Onsager's bound for 46 line charges in an anisotropic harmonic trap

46 classical line charges (or point vortices) move in a plane: 40 of kind A (charge q = 1) and 6 of kind B (charge q = 6). A pair at distance r has the energy −qq′ ln r, and the trap gives each particle q(x² + 2y²)/2. Enclose the lowest energy E₀.

Bounds are rounded outwards (lower ones down, upper ones up). Gaps come from the printed bounds, and shares of the gap are rounded so that they add up.

Onsager's idea is to smear each charge over a disc of radius a. By Newton's theorem that can only lower the repulsions, and it adds the self-energy q²(1/8 − ½ ln a). The result is a charged fluid, whose energy is convex in its density, so it can't lie below the fluid's equilibrium.

The fluid. A uniform ellipse with charge Q = 76 and semi-axes X, Y has the inner field 2Q(x/X, y/Y)/(X + Y). To cancel the trap it needs X(X + Y) = 152 and Y(X + Y) = 76. So (X + Y)² = 228, X = 10.0664 and Y = 5.0332. Its energy is Q²[3/8 − ½ ln((X + Y)/2)] = 5776[3/8 − ¼ ln(57)] = −3672.166.

Smearing also raises a particle's trap energy by (3/8)qa². The two costs are least at a² = (2/3)q, when the disc has the fluid's density, and then total q²(3/8 − ½ ln a). The table uses the unrounded a.
kind | a | cost each | cost in all
A | 0.8165 | 0.47637 | 19.055
B | 2 | 1.02335 | 6.140
Subtracting 25.195 gives E₀ ≥ −3697.361.

The best of 300 numerical descents gives −3697.361 ≤ E₀ ≤ −3696.962. Smearing adds 42.67 to each of its second moments Σqx², which the table compares with the fluid's.
axis | fluid's edge | farthest particle | fluid's moment | crystal's | smeared crystal's
x | 10.07 | 9.29 | 1925 | 1883 | 1926
y | 5.03 | 4.39 | 481.3 | 438.7 | 481.4

Overlapping discs account for 10.5% of the gap (uncertified, from unrounded values): 55 AA pairs within 1.63, the closest at 1.37 (5.1%); 36 AB pairs within 2.82, the closest at 2.54 (5.3%) and 2 BB pairs within 4.00, the closest at 3.85 (0.1%). The rest is the smeared crystal's energy above the fluid's. Relative to Σq² = 256, the gap is 0.16%. Other shapes, each at its best size, do no better:
smearing | lower bound | gap
hollow rings | −3709.8 | 5.0%
Gaussian clouds | −3702.31 | 2.1%
discs of one radius, 1.499 | −3716.4 | 7.6%